An expectation value from energy bounds for a quartic potential on the line

(a) A particle on the line has H = −d²/dx² + V with V = 9x⁴ + 2x² + 4|x| (ħ²/2m = 1). E₀ is its lowest energy. Enclose ⟨|x|⟩₀, the average in the eigenstate of energy E₀.
(b) As in (a), with V = 9x⁴ + 4x² + 4|x|.
(c) As in (a), with V = 9x⁴ + 9x² + 4|x|.

Bounds are rounded outwards (lower ones down, upper ones up). Gaps and percentages come from the rounded numbers as printed.

(a) The ground state has no node, so work among even states. By symmetry all formulas are written for x > 0.

If H + λO ≥ e, then E₀ + λ⟨O⟩₀ ≥ e. With an upper bound on E₀, each sign of λ bounds ⟨O⟩₀ from one side. Here O = x. The state ψ = e^(−a²x²/2) has ⟨xⁿ⁺²⟩/⟨xⁿ⟩ = (n + 1)/(2a²) and ⟨x⟩ = 1/(√π·a), and kinetic energy a²/2. So ⟨H⟩ = a²/2 + 27/(4a⁴) + 1/a² + 4/(√π·a), which has a minimum near a = 1.92, and a = 19/10 gives E₀ ≤ 361/200 + 67500/130321 + 100/361 + 40/(19√π) < 3.788. That decimal is used below.

For real W(x), integrating ‖ψ′ + Wψ‖² by parts gives H = A†A + U, with A = d/dx + W and U = V + W′ − W² (W(0) = 0 leaves no boundary term). As A†A ≥ 0, H ≥ inf U, and a number lies under U if the difference can be written with no negative term.

With λ = 14, V becomes 9x⁴ + 2x² + 18x. For W = 27x/4 − 11x²/4,
  W′ = 27/4 − 11x/2 and W² = 121x⁴/16 − 297x³/8 + 729x²/16
  U = 23x⁴/16 + 297x³/8 − 697x²/16 + 25x/2 + 27/4
  U − 53/8 = x(x − 7/12)²(23x/16 + 3725/96) + (935/768)(x − 3/10)² + 373x/13824 + 79/5120 ≥ 0
so H + 14O ≥ 53/8 = 6.625. Hence ⟨O⟩₀ ≥ (53/8 − 3.788)/14 = 2837/14000 > 0.202.

With λ = −6, V becomes 9x⁴ + 2x² − 2x. For W = 3x²/2 + 7x/4,
  W′ = 3x + 7/4 and W² = 9x⁴/4 + 21x³/4 + 49x²/16
  U = 27x⁴/4 − 21x³/4 − 17x²/16 + x + 7/4
  U − 27/16 = 27x⁴/4 − 21x³/4 − 17x²/16 + x + 1/16 = (x − 5/8)²(27x²/4 + 51x/16 + 3917/28928) + (1083/7232)(x − 77/304)² ≥ 0
so H − 6O ≥ 27/16 > 1.687. Hence ⟨O⟩₀ ≤ (27/16 − 3.788)/(−6) = 4201/12000 < 0.351.

So 0.202 ≤ ⟨|x|⟩₀ ≤ 0.351, a gap of 67% of the observable's standard deviation (0.221). Numerically (uncertified) ⟨|x|⟩₀ ≈ 0.2967. On the same scale the lower bound misses it by 43%, and the upper by 25%.

(b) The state ψ = e^(−a²x²/2) has ⟨xⁿ⁺²⟩/⟨xⁿ⟩ = (n + 1)/(2a²) and ⟨x⟩ = 1/(√π·a), and kinetic energy a²/2. So ⟨H⟩ = a²/2 + 27/(4a⁴) + 2/a² + 4/(√π·a), which has a minimum near a = 1.98, and a = 2 gives E₀ ≤ 2 + 27/64 + 1/2 + 2/√π = 187/64 + 2/√π < 4.051. That decimal is used below.

With λ = 7, V becomes 9x⁴ + 4x² + 11x. For W = 11x/2 − 5x²/2,
  W′ = 11/2 − 5x and W² = 25x⁴/4 − 55x³/2 + 121x²/4
  U = 11x⁴/4 + 55x³/2 − 105x²/4 + 6x + 11/2
  U − 11/2 = 11x⁴/4 + 55x³/2 − 105x²/4 + 6x = x(x − 1/2)²(11x/4 + 95/96) + (2809/96)x(x − 47/106)² ≥ 0
so H + 7O ≥ 11/2 = 5.5. Hence ⟨O⟩₀ ≥ (11/2 − 4.051)/7 = 207/1000 = 0.207.

With λ = −7, V becomes 9x⁴ + 4x² − 3x. For W = 43x²/25 + 9x/5,
  W′ = 86x/25 + 9/5 and W² = 1849x⁴/625 + 774x³/125 + 81x²/25
  U = 3776x⁴/625 − 774x³/125 + 19x²/25 + 11x/25 + 9/5
  U − 71/40 = (x − 5/8)²(3776x²/625 + 832x/625 + 8/125) + 18x³/625 ≥ 0
so H − 7O ≥ 71/40 = 1.775. Hence ⟨O⟩₀ ≤ (71/40 − 4.051)/(−7) = 569/1750 < 0.326.

So 0.207 ≤ ⟨|x|⟩₀ ≤ 0.326, a gap of 55% of the observable's standard deviation (0.215). Numerically (uncertified) ⟨|x|⟩₀ ≈ 0.2874. On the same scale the lower bound misses it by 37%, and the upper by 18%.

(c) The state ψ = e^(−a²x²/2) has ⟨xⁿ⁺²⟩/⟨xⁿ⟩ = (n + 1)/(2a²) and ⟨x⟩ = 1/(√π·a), and kinetic energy a²/2. So ⟨H⟩ = a²/2 + 27/(4a⁴) + 9/(2a²) + 4/(√π·a), which has a minimum near a = 2.11, and a = 21/10 gives E₀ ≤ 441/200 + 2500/7203 + 50/49 + 40/(21√π) < 4.648. That decimal is used below.

With λ = 8, V becomes 9x⁴ + 9x² + 12x. For W = 19x/3 − 3x²,
  W′ = 19/3 − 6x and W² = 9x⁴ − 38x³ + 361x²/9
  U = 38x³ − 280x²/9 + 6x + 19/3
  U − 37/6 = 38x³ − 280x²/9 + 6x + 1/6 = 38x(x − 5/12)² + (5/9)(x − 43/80)² + 71/11520 ≥ 0
so H + 8O ≥ 37/6 > 6.166. Hence ⟨O⟩₀ ≥ (37/6 − 4.648)/8 = 1139/6000 > 0.189.

With λ = −8, V becomes 9x⁴ + 9x² − 4x. For W = 7x²/4 + 7x/3,
  W′ = 7x/2 + 7/3 and W² = 49x⁴/16 + 49x³/6 + 49x²/9
  U = 95x⁴/16 − 49x³/6 + 32x²/9 − x/2 + 7/3
  U − 231/100 = 95x⁴/16 − 49x³/6 + 32x²/9 − x/2 + 7/300 = (95/16)(x² − 196x/285 + 1/16)² + 63x²/12160 + x/96 + 43/307200 ≥ 0
so H − 8O ≥ 231/100 = 2.31. Hence ⟨O⟩₀ ≤ (231/100 − 4.648)/(−8) = 1169/4000 < 0.293.

So 0.189 ≤ ⟨|x|⟩₀ ≤ 0.293, a gap of 52% of the observable's standard deviation (0.201). Numerically (uncertified) ⟨|x|⟩₀ ≈ 0.2685. On the same scale the lower bound misses it by 40%, and the upper by 12%.